Temple's bound for H₅⁴⁺ as a piece of the body-centred cubic lattice

Nuclei 1–5, each of charge 1, are fixed at (0,1,0), (1,0,1), (2,1,0), (3,2,1) and (4,1,2), in units of 4/√3. An electron in ℝ³, at distances r₁, …, r₅ from them, has H = −½Δ − 1/r₁ − … − 1/r₅ in atomic units. We enclose its ground energy E from a trial function's mean ⟨H⟩ and variance σ².

Bounds are rounded outwards (lower ones down, upper ones up), and gaps come from the printed numbers. Each basis's ⟨H⟩ and Eckart's numerator are rounded up, and ρ and Eckart's denominator down.

The point group is C₁, and no two sites are equivalent. The distances, which the sums use unrounded, are
site | to 1 | to 2 | to 3 | to 4 | to 5 | others' charge/distance, summed | ⟨H⟩ in its 1s orbital
1 | 0 | 4 | 4.62 | 7.66 | 10.3 | 0.694 | −1.19
2 | 4 | 0 | 4 | 6.53 | 7.66 | 0.784 | −1.28
3 | 4.62 | 4 | 0 | 4 | 6.53 | 0.870 | −1.37
4 | 7.66 | 6.53 | 4 | 0 | 4 | 0.784 | −1.28
5 | 10.3 | 7.66 | 6.53 | 4 | 0 | 0.630 | −1.13

If ρ is at most the next level, then ⟨(H−E)(H−ρ)⟩ ≥ 0, so E ≥ ⟨H⟩ − σ²/(ρ − ⟨H⟩) once ⟨H⟩ < ρ. Birman–Schwinger with N Sturmian shells on each of the 5 sites and a bounded tail certifies these floors under the first three levels:
N | lowest | second | third | time
2 | −2.73 | −2.73 | −2.73 | 20 ms
4 | −1.69 | −1.66 | −1.65 | 40 ms
6 | −1.48 | −1.41 | −1.37 | 0.2 s
8 | −1.44 | −1.35 | −1.30 | 1.3 s
9 | −1.430 | −1.330 | −1.283 | 2.4 s
So take ρ = −1.33.

As a first trial function u, add up
2e^(−0.6r₁²);
e^(−0.08r₂²) + 4e^(−0.6r₂²);
2e^(−0.08r₃²) + 10e^(−0.6r₃²);
3e^(−0.6r₄²);
e^(−0.6r₅²).
With T = −½Δ and V = T − H, normalized u has ⟨T⟩ = 0.3567, ⟨V⟩ = 1.7059, ‖Tu‖² = 0.432, 2⟨Tu,Vu⟩ = 1.816 and ⟨V²⟩ = 3.503. So ⟨H⟩ is in [−1.3492, −1.3491] and σ² = ‖Hu‖² − ⟨H⟩² ≈ 0.432 − 1.816 + 3.503 − 1.820, from unrounded integrals, is at most 0.300, which gives E ≥ −1.3492 − 0.300/0.0191 ≥ −17.1.

Now give each site Gaussians with exponents 0.015×2.5ʲ, j = 0–31 for s, 1–10 for p, 1–6 for d and 2–4 for f; the interval integrals take 7.7 s. Temple uses the Ritz vector, and Lehmann's bound is Temple's maximized over the basis, which grows in j or in angular momentum, whichever gives the smaller σ². The split is the percentage of σ² within 0.15 of a site, from 0.15 to 1.5, and beyond 1.5 (uncertified).
basis | size | ⟨H⟩ | σ² ≤ | split | Temple | Lehmann | its gap/(−E)
s, j≤3 | 20 | −1.333 | 0.216 | 36/52/12 | −73.34 | −72.43 | 5031%
sp, j≤3 | 65 | −1.355 | 0.190 | 39/53/8 | −8.96 | −8.47 | 503%
sp, j≤6 | 125 | −1.410 | 0.183 | 87/13/<1 | −3.70 | −3.24 | 129%
sp, j≤10 | 205 | −1.412 | 0.0401 | 97/1/2 | −1.91 | −1.85 | 31%
sp, j≤15 | 230 | −1.4124 | 0.00521 | 78/5/17 | −1.476 | −1.474 | 4.4%
sp, j≤20 | 255 | −1.4124 | 0.00162 | 29/17/54 | −1.433 | −1.430 | 1.2%
spd, j≤20 | 405 | −1.41310 | 0.000548 | 77/5/18 | −1.4197 | −1.4194 | 0.45%
spd, j≤25 | 430 | −1.41310 | 0.000173 | 26/17/57 | −1.4152 | −1.4150 | 0.13%
spdf, j≤25 | 535 | −1.413147 | 6.00×10⁻⁵ | 70/9/21 | −1.41387 | −1.41382 | 0.048%
spdf, j≤31 | 565 | −1.413147 | 2.09×10⁻⁵ | 15/25/60 | −1.41340 | −1.41336 | 0.015%
In the last row Temple's bound is 2.09×10⁻⁵/0.0831 ≈ 0.00025 under ⟨H⟩, and beats the Sturmian floor −1.430.

Raising the top exponent from 143 to 13970 divides σ² by 7.7 and lifts Temple's bound by 0.43, while the unrounded ⟨H⟩ moves by 1×10⁻⁵. A missing cusp costs variance in proportion to (charge × ψ)² at the site. The best ψ has |ψ| = 0.084 at {1}, |ψ| = 0.20 at {2}, |ψ| = 0.45 at {3}, |ψ| = 0.15 at {4} and |ψ| = 0.022 at {5}, which, counting every site, predicts shares of 3%, 15%, 74%, 8% and <1%; within 0.15 of the sites, the row sp, j≤10 has 3%, 15%, 74%, 8% and <1% (rounded to total 100%).

Leaving out some of the 565 functions moves the two unrounded bounds as follows:
left out | ⟨H⟩ rises by | Lehmann falls by
j>10 | 1.0×10⁻⁵ | 0.41
exponents up to 0.0375 | 3.6×10⁻⁷ | 7.9×10⁻⁶
p | 0.0027 | 0.045
d | 0.00049 | 0.0086
f | 4.2×10⁻⁵ | 0.0012
those on {1} | 0.0019 | 0.0057
those on {2} | 0.0085 | 0.013
those on {3} | 0.053 | 0.73
those on {4} | 0.0048 | 0.0061
those on {5} | 0.00015 | 0.00065

The second level's floor from N = 4, −1.66, is under E itself and can't serve as ρ. With ρ = −1.41 from N = 6, Temple's last gap would be 0.0066 in place of 0.00025. Lehmann's method with two levels under ρ = −1.29 gives E ≥ −1.41329. Its floor for the second level, with the second Ritz value, puts that level in [−1.3048, −1.3036], which is [0.1083, 0.1097] above E. By Eckart's inequality, at most (⟨H⟩ − E)/(ρ − E) ≤ 0.00015/0.0832 ≤ 0.0019 of the last Ritz vector's squared norm lies outside the true state. Altogether −1.41329 ≤ E ≤ −1.413147.